Error bounds on the dipole moment μ_z of HSiO⁺

HSiO⁺ is linear, in the order H–Si–O along z. It has Si–H = 1.49 Å and Si–O = 1.50 Å. Ĥ is the Coulomb Hamiltonian of 10 electrons (12 more are frozen) in 9 orbitals: 5σ² 6σ² 7σ² 2π⁴ of Hartree–Fock (RHF) in cc-pVDZ, and the span of their 4 most occupied MP2 natural virtuals. Its rounded integrals define a finite-basis problem, not the continuum one. Energies are in mEh, with totals counted from E(RHF) = −363.997 Eh. The Fock levels are 5σ −1556 (79% on O), 6σ −973 (54% on Si), 7σ −820 (71% on O), 2π −755 (80% on O), 3π 119 (74% on Si), 8σ 150 (53% on Si) and 9σ 902. Percentages are uncertified weights of orbitals on atoms and, below, of vectors in excitations i → a of the RHF determinant (only the largest are listed).

ψ is the lowest of 1436 ¹A₁ states (in C₂v), and A is the dipole moment μ_z, Σqz over all charges q, about the centre of nuclear charge (in D). Operators are projected on these states. Enclose ⟨A⟩ in ψ from the means E, a and standard deviations σ, Δ of Ĥ, A in trial states φ: the normalized Møller–Plesset wavefunctions through a given order. A sharp floor under the second level may be used. Bounds are rounded outwards. Widths are taken from the printed bounds; other table entries, intermediate steps and diagnostics use unrounded values.

As an exception, ratios quoted in the text come from the printed numbers. Bounds on sin θ are rounded up, and the worst-case cos θ down.

The one-electron matrix of A has the rounded eigenvalues −6.71, −4.97 (×2), −4.17, −2.92, −0.09 (×2), 0.6, 7.59, and the frozen electrons add 11.93. Filling the unrounded ones from either end with 5 pairs gives A₋ = −35.6 ≤ A ≤ A₊ = 22.1. Shell by shell, RHF gives 11.928 (frozen electrons) − 2×4.001 (5σ) + 2×4.997 (6σ) − 2×2.684 (7σ) − 4×3.834 (2π) ≈ −6.78. The determinant's Δ² = 4×2.06² (2π → 3π) + 2×2.77² (7σ → 8σ) + 2×0.997² (6σ → 8σ) + 2×0.642² (6σ → 9σ) + 2×0.462² (5σ → 8σ) + … ≈ 5.97², and its σ² = 600² is 30% 2π² → 3π², 24% 7σ 2π → 3π 8σ and 15% 5σ 2π → 3π 9σ. The second ¹A₁ level (95% 2π → 3π), rounded down, is β = 337. A verified Cholesky factorization of Ĥ − β plus a rank-one term proves that only ψ lies below it (this step needs the whole matrix, and is not timed below).

Write ψ = φ cos θ + χ sin θ, with χ ⊥ φ. Any admixture of levels above β adds to the spread of φ's energy, so (Temple, Eckart) tan θ ≤ σ/(β − E), which for order 1 is 334.5/(337 + 129.5): at worst, sin θ = 0.5828 and cos θ = 0.8126. If B ⪰ 0 has mean b in φ, Cauchy–Schwarz gives ⟨B⟩ ≥ ⟨ψ|B|φ⟩²/b ≥ (b cos θ − Δ sin θ)²/b for a positive bracket (Weinhold). Here a = −6.38 and Δ = 5.064. For B = A + 35.6 the bracket is 29.22×0.8126 − 5.064×0.5828 = 20.79, so ⟨A⟩ ≥ −35.6 + 20.79²/29.22 ≈ −20.9. For B = 22.1 − A the bracket is 28.48×0.8126 − 5.064×0.5828 = 20.19, so ⟨A⟩ ≤ 22.1 − 20.19²/28.48 ≈ 7.8.

The same steps for each trial state, with the milliseconds taken to find it, give:
φ | dimension | ms | E | σ | a | Δ | sin θ ≤ | lower | upper
RHF | 1 | <0.1 | 0.0 | 600 | −6.78 | 5.97 | 0.872 | −32.9 | 19.4
order 1 | 78 | 2 | −129.5 | 335 | −6.38 | 5.06 | 0.583 | −20.9 | 7.8
order 2 | 751 | 3 | −146.0 | 219 | −6.16 | 5.03 | 0.414 | −14.9 | 2.4
order 3 | 1380 | 4 | −149.9 | 171 | −6.44 | 5.03 | 0.332 | −12.8 | −0.2
order 4 | 1436 | 5 | −152.2 | 133 | −6.21 | 4.98 | 0.263 | −10.8 | −1.7
order 6 | 1436 | 7 | −154.5 | 74.6 | −6.27 | 4.97 | 0.150 | −8.4 | −4.1
order 8 | 1436 | 8 | −155.2 | 36.0 | −6.30 | 4.97 | 0.0730 | −7.2 | −5.4

Every interval contains the RHF value, −6.78, so the direction of the correlation shift is not decided. ⟨A⟩ is negative, as order 3 is the first to prove. The width at order 8 is 3.8 times 0.470, the distance from RHF's −6.783 to the uncertified true −6.313.

Diagonalization (uncertified) gives E₀ = −155.43 and ⟨A⟩ = −6.313, and locates the slack. For some of the trial states, the table compares the bound on sin θ that an exact E₀ would allow with the true value, and then shows what the error χ is made of and how much it changes ⟨A⟩:
φ | E − E₀ | Eckart's √((E − E₀)/(β − E₀)) | true sin θ | χ | unsigned cosine of χ and (A − a)φ | linear term, sin 2θ ⟨χ, Aφ⟩ | ⟨A⟩ − a
order 1 | 26 | 0.23 | 0.095 | 47% doubles | 0.0052 | −0.0049 | 0.072
order 2 | 9.4 | 0.14 | 0.054 | 40% doubles | 0.35 | −0.19 | −0.15
order 3 | 5.6 | 0.11 | 0.040 | 48% singles | 0.27 | 0.11 | 0.13
order 4 | 3.3 | 0.082 | 0.029 | 47% singles | 0.40 | −0.12 | −0.10
order 6 | 0.96 | 0.045 | 0.015 | 43% singles | 0.34 | −0.050 | −0.046

At order 2, the bound on sin θ is 7.7 times the truth: it allows for an error only 492 above E₀, while the root-mean-square excitation is 4040.

With order 8's sin θ ≤ 0.0730, other observables are bounded too:
observable | range | RHF | a | Δ | lower | upper
quadrupole moment Θ_zz, ½Σq(3z² − r²) over all charges q, about the centre of nuclear charge (in ea₀²) | [−19.2, 32.8] | 0.8 | 1.1 | 6.97 | 0.0 | 2.4
kinetic energy, ½Σp² over the 10 active electrons (in Eh) | [12, 39.8] | 21.2 | 21.3 | 3.94 | 20.6 | 22.0

Varying Si–O, with new orbitals, order 8 gives:
Si–O | β − E | σ | sin θ ≤ | range | a | Δ | lower | upper
1.30 Å | 619 | 2.55 | 0.00413 | [−36.4, 18.8] | −5.835 | 4.41 | −5.873 | −5.798
1.50 Å | 492 | 36.0 | 0.0730 | [−35.6, 22.1] | −6.3 | 4.97 | −7.2 | −5.4
1.80 Å | 342 | 408 | 0.767 | [−36.2, 32.6] | −6.5 | 6.14 | −29.3 | 22.0
2.00 Å | 307 | 79.1 | 0.250 | [−38.2, 36.5] | −7.3 | 6.24 | −12.2 | −1.5
2.40 Å | 116 | 12.8 | 0.110 | [−44.5, 46.1] | −6.5 | 6.54 | −8.5 | −4.5